Whole electrons as constraints: HCGe as the Ge–C bond stretches, (7e, 7o)

The model geometry is linear, with these bond lengths in Å: Ge–C 1.77; C–H 1.09. From there Ge–C is set to r = 1.77, 3.5, 4.4 and 5.7 Å, the pieces moving rigidly. At each point H is the Coulomb Hamiltonian of 7 electrons in the 7 active orbitals of a ²B₁ CASSCF/def2-SVP solution, with 16 inner orbitals (9 a₁, 1 a₂, 3 b₁, 3 b₂) kept full. This finite model is defined by its integrals in double precision, and its lower bounds say nothing about the continuum.

The active orbitals are rotated to diagonalize their Löwdin population on one side of the bond, A (C and H), assigned to A if that exceeds ½, and made natural within each side. At 5.7 Å, A has orbitals 1, 2 and 3 of these (C2v labels):
1 (a₁): σ on C; C 2p 54%, C 2s 42%
2 (b₁): C 2pπ
3 (b₂): C 2pπ
4 (a₁): Ge 4sσ
5 (b₂): Ge 4pπ
6 (a₁): Ge 4pσ
7 (b₁): Ge 4pπ

E(r) is H's lowest doublet eigenvalue, in millihartree (mEh) from −2113.480 hartree, and the stretching energy is E(5.7 Å) − E(1.77 Å). Do the density-matrix lower bounds share out fractions of an electron, and what does it buy to forbid that?

Energy bounds are rounded outwards (lower ones down, upper ones up). The gaps and percentages that follow come from the printed numbers, and are rounded up where marked ≤.

⟨H⟩ is linear in the one- and two-electron density matrices (the moments), so its minimum under conditions that every state obeys is a lower bound, here certified in interval arithmetic. The minimizing moments are called the optimum. With annihilators a, occupations n = a†a and their total N, ⟨B†B⟩ ≥ 0 for any linear combination B of monomials aa (D), a†a† (Q) or a†a (G). For aaa (T1) or a†aa (T2), the three-electron terms cancel in ⟨B†B + BB†⟩ ≥ 0. With S_z = S = 1/2, the sum rules are ⟨X(N↑ − 4)⟩ = ⟨X(N↓ − 3)⟩ = ⟨XS₊⟩ = 0 for X = 1 or a†a.

A count K, meaning a sum of occupations with integer coefficients, has integer eigenvalues, so ⟨(K − j)(K − j − 1)⟩ ≥ 0 for every whole j. This cut is linear in the moments. It says that if ⟨K⟩ has the fractional part f, then K's variance is at least f(1 − f), where G only asks for 0.

Full CI gives a numerically exact trial state Ψ, and a stretching energy of 166.396 mEh. Each lower bound below is followed by its gap to the trial energy, as a share of that. N_A counts the active electrons on A, and is listed by its mean and variance (rounded and uncertified). A ! marks a variance that no state could have.
r | E ≤ | N_A in Ψ | E ≥ by DQG | its N_A | E ≥ by DQG+T1+T2 | its N_A
1.77 Å | 0.110 | 3.107, 0.650 | −19.88 (12%) | 3.129, 0.582 | −0.597 (0.42%) | 3.107, 0.643
3.5 Å | 158.293 | 3.057, 0.073 | 149.13 (5.5%) | 3.089, 0.076 ! | 157.988 (0.18%) | 3.059, 0.073
4.4 Å | 165.675 | 3.006, 0.007 | 160.98 (2.8%) | 3.014, 0.009 ! | 165.660 (0.0090%) | 3.006, 0.007
5.7 Å | 166.506 | 3.000, 0.000 | 162.45 (2.4%) | 3.000, 0.000 | 166.505 (≤ 0.00061%) | 3.000, 0.000
At 5.7 Å neither optimum clearly breaks the cut for N_A, but other counts can still be too sharp.

At 5.7 Å, Ψ has the leading weights |1112110⟩ 0.983, |1110112⟩ 0.017 (digits are occupations), and the mean occupations 1.00, 1.00, 1.00, 1.97, 1.00, 1.00, 0.03. The DQG optimum has 1.00, 1.00, 1.00, 1.94, 1.00, 1.00, 0.06. A search over coefficients 0 and ±1 now adds, at first one at a time, cuts that are violated by over 0.001 (n with no arrow counts both spins). Each line describes the optimum under the cuts above it, only the first few are shown, and a sum marked ≈ was taken before rounding. From DQG, each line's cut is the best of up to six tried, except an opening one for N_A.

From DQG, where E ≥ 162.45:
K = n₄↑ + n₅↓ + n₇↑ − n₄↓ − n₇↓ has the mean 0.971 + 0.647 + 0.029 − 0.971 − 0.029 ≈ 0.648 and, from its terms' variances and covariances, the variance 0.028 + 0.228 + 0.029 + 0.028 + 0.028 + 2(−0.001 − 0.028 − 0.028 + 0.028 − 0.011 − 0.010 − 0.002 + 0.028 − 0.028 − 0.028) ≈ 0.186, below 0.648×0.352 = 0.228 (in Ψ, 0.667 and 0.222). Imposing ⟨K(K − 1)⟩ ≥ 0 gives E ≥ 162.49, with 1.0% of the gap closed.
K = n₄↑ + n₆↓ + n₇↑ − n₄↓ − n₇↓ has the mean 0.654 and the variance 0.178, below 0.654×0.346 = 0.226 (in Ψ, 0.667 and 0.222). Imposing ⟨K(K − 1)⟩ ≥ 0 gives E ≥ 162.56, with 2.7% of the gap closed so far.
K = n₁ + n₄↓ + n₅↑ + n₆ + n₇↑ − n₃ − n₄↑ − n₇↓ has the mean 1.352 and the variance 0.197, below 0.352×0.648 = 0.228 (in Ψ, 1.333 and 0.222). Imposing ⟨(K − 1)(K − 2)⟩ ≥ 0 gives E ≥ 162.57, with 3.0% of the gap closed so far.

At 3.5 Å, the orbitals are 1 [σ on C, a₁], 2 [C 2pπ, b₁], 3 [C 2pπ, b₂], 4 [Ge 4sσ, a₁], 5 [Ge 4pπ, b₂], 6 [Ge 4pσ, a₁] and 7 [Ge 4pπ, b₁], with the first 3 on A. Ψ has the leading weights |1112110⟩ 0.903, |2112100⟩ 0.063, |1110112⟩ 0.016, |0112120⟩ 0.0076, and the mean occupations 1.06, 1.00, 1.00, 1.96, 1.00, 0.94, 0.04. The DQG optimum has 1.12, 0.99, 0.98, 1.93, 1.01, 0.89, 0.07.

From DQG, where E ≥ 149.13:
K = N_A = n₁ + n₂ + n₃ has the mean 3.0889 and the variance 0.0762, below 0.0889×0.9111 = 0.0810 (in Ψ, 3.0574 and 0.0730). Imposing ⟨(K − 3)(K − 4)⟩ ≥ 0 gives E ≥ 149.15, with 0.2% of the gap closed.
K = n₁ + n₄↓ + n₅↑ + n₆ + n₇↓ has the mean 3.403 and the variance 0.196, below 0.403×0.597 = 0.241 (in Ψ, 3.337 and 0.225). Imposing ⟨(K − 3)(K − 4)⟩ ≥ 0 gives E ≥ 149.18, with 0.5% of the gap closed so far.
K = n₄↓ + n₅ + n₇↓ − n₁ − n₆↓ has the mean 0.307 and the variance 0.180, below 0.307×0.693 = 0.213 (in Ψ, 0.319 and 0.230). Imposing ⟨K(K − 1)⟩ ≥ 0 gives E ≥ 149.23, with 1.1% of the gap closed so far.
K = n₄↓ + n₆↑ + n₇↓ has the mean 1.302 and the variance 0.192, below 0.302×0.698 = 0.211 (in Ψ, 1.317 and 0.218). Imposing ⟨(K − 1)(K − 2)⟩ ≥ 0 gives E ≥ 149.27, with 1.5% of the gap closed so far.
K = n₄↑ + n₅↓ − n₄↓ has the mean 0.623 and the variance 0.217, below 0.623×0.377 = 0.235 (in Ψ, 0.668 and 0.224). Imposing ⟨K(K − 1)⟩ ≥ 0 gives E ≥ 149.31, with 2.0% of the gap closed so far.

The lower bounds after up to 110 such cuts each (at most 12 a round), with the share of each gap that the cut for N_A alone closes, and that all of them close (– if the search found none violated by over 0.001 at the start, or there was no gap):
r | DQG and cuts | N_A alone | all cuts | DQG+T1+T2 and cuts | N_A alone | all cuts
1.77 Å | −19.61 (12%) | – | 1.4% | −0.597 (0.42%) | – | –
3.5 Å | 149.54 (5.3%) | 0.2% (E ≥ 149.15) | 4.5% | 157.988 (0.18%) | – | –
4.4 Å | 161.24 (2.7%) | 1.5% (E ≥ 161.05) | 5.5% | 165.660 (0.0090%) | – | –
5.7 Å | 162.62 (2.3%) | – | 4.2% | 166.505 (≤ 0.00061%) | – | –

At 5.7 Å, DQG with cuts (38 s, the whole search included) is still looser than DQG+T1+T2 without (7.9 s). In this orbital space the stretching energy is at least 162.45 − 0.110 = 162.34 mEh by DQG, and at least 166.505 − 0.110 = 166.395 by DQG+T1+T2.